Casimir bounds for a Heisenberg magnet on an infinite strip of fused hexagons

Site i has spin sᵢ and spin vector Sᵢ (ħ = 1). H is the sum of h over all shifts of the site numbers by multiples of 4. Enclose the ground-state energy per cell, e₀, for
  (a) h = 2S₁·S₂ + S₁·S₃ + S₂·S₄ + S₃·S₅ + S₄·S₆, with spin 3/2 on sites 1 and 2; 1 on sites 3 and 4
  (b) h = 5S₁·S₂ + 4S₁·S₃ + 4S₂·S₄ + 2S₃·S₅ + 2S₄·S₆, with all spins 1/2
  (c) h = S₁·S₂ + S₁·S₃ + S₂·S₄ + S₃·S₅ + S₄·S₆, with spin 1 on sites 1 and 2; 2 on sites 3 and 4

Bounds are rounded outwards (lower ones down, upper ones up). Percentages come from the rounded numbers as printed.

(a) Giving each term its own lowest eigenvalue, e₀ ≥ −35/2. Larger blocks can do better, and the addition of angular momenta solves some of them. Translates of a term count as the same term.

If the spins of two groups of sites add up to p ≥ q, the scalar product of their spin vectors is at least −q(p + 1). Allowing stars (a site with some of its neighbours), write h as the sum of the left sides in
  S₅·(S₃ + S₆ + S₇) ≥ −(3/2)·(9/2) = −27/4
  S₆·(S₄ + S₅ + S₈) ≥ −27/4
The shared terms add up: 1 + 1 = 2 for S₁·S₂. So e₀ ≥ −27/2 = −13.5.

For an upper bound, take the state, repeated every eight sites, with
  S₄ + S₅ + S₈ (spin 7/2) and S₆ coupled to spin 2 up, with scalar product −27/4 and ⟨S₄ᶻ⟩ = ⟨S₈ᶻ⟩ = 6/7, ⟨S₅ᶻ⟩ = 9/7, ⟨S₆ᶻ⟩ = −1
  S₉ and S₇ + S₁₀ + S₁₁ (spin 7/2) coupled to spin 2 down, with scalar product −27/4 and ⟨S₇ᶻ⟩ = ⟨S₁₁ᶻ⟩ = −6/7, ⟨S₉ᶻ⟩ = 1, ⟨S₁₀ᶻ⟩ = −9/7
In a group of sites at its largest spin p, Sᵢ acts as sᵢ/p times the group's spin, and an inner bond gives sᵢsⱼ. The moments follow from a rule: if spins p and q are coupled to total spin S with Sᶻ = S, the first has the mean z component [S(S+1) + p(p+1) − q(q+1)]/(2S + 2). A bond between separate factors of the state gives ⟨Sᵢᶻ⟩⟨Sⱼᶻ⟩. Two cells give e₀ ≤ [2·(−81/28) − 27/14 + (−9/7)·(6/7) + (−6/7)·(9/7) − 27/14 + 2·(−81/28) + (9/7)·(−6/7) − 27/14 − 27/14 + (6/7)·(−9/7)]/2 = −1161/98 ≤ −11.8469.

Hence −13.5 ≤ e₀ ≤ −11.8469, a gap of 14% of the trial energy's depth below the spectrum's mean (at 0).

(b) Term by term, e₀ ≥ −51/4.

Allowing stars, write h as the sum of the left sides in
  2S₁·S₃ ≥ −2·(1/2)·(3/2) = −3/2
  S₂·S₄ ≥ −(1/2)·(3/2) = −3/4
  2S₅·(S₃ + S₆ + S₇) ≥ −2·(1/2)·(5/2) = −5/2
  S₂·(S₁ + S₄) ≥ −(1/2)·2 = −1
  2S₆·(S₄ + S₅ + S₈) ≥ −5/2
Here 2 + 2 = 4 for S₁·S₃; 1 + 1 + 2 = 4 for S₂·S₄; 2 + 1 + 2 = 5 for S₁·S₂. So e₀ ≥ −33/4 = −8.25.

For an upper bound, take the state, repeated every four sites, with
  S₂ + S₃ (spin 1) and S₁ + S₄ (spin 1) coupled to spin 0, with scalar product −2
This gives ⟨h⟩ = 5·(−1/2) + 4·(−1/2) + 4·(−1/2) = −13/2 = −6.5.

Hence −8.25 ≤ e₀ ≤ −6.5, a gap of 27% of the trial energy's depth below the spectrum's mean (at 0). A ring of 12 sites gives −7.099 (uncertified).

(c) Term by term, e₀ ≥ −14.

Allowing stars, write h as the sum of the left sides in
  S₅·(S₃ + S₇) ≥ −1·5 = −5
  S₆·(S₄ + S₅ + S₈) ≥ −1·6 = −6
So e₀ ≥ −11.

For an upper bound, take the state, repeated every eight sites, with
  S₄ + S₅ + S₈ (spin 5) and S₆ coupled to spin 4 up, with scalar product −6 and ⟨S₄ᶻ⟩ = ⟨S₈ᶻ⟩ = 48/25, ⟨S₅ᶻ⟩ = 24/25, ⟨S₆ᶻ⟩ = −4/5
  S₇ + S₁₀ + S₁₁ (spin 5) and S₉ coupled to spin 4 down, with scalar product −6 and ⟨S₇ᶻ⟩ = ⟨S₁₁ᶻ⟩ = −48/25, ⟨S₉ᶻ⟩ = 4/5, ⟨S₁₀ᶻ⟩ = −24/25
Two cells give e₀ ≤ [−6/5 − 12/5 + (−24/25)·(48/25) + (−48/25)·(24/25) − 12/5 − 6/5 + (24/25)·(−48/25) − 12/5 − 12/5 + (48/25)·(−24/25)]/2 = −9.6864.

Hence −11 ≤ e₀ ≤ −9.6864, a gap of 14% of the trial energy's depth below the spectrum's mean (at 0).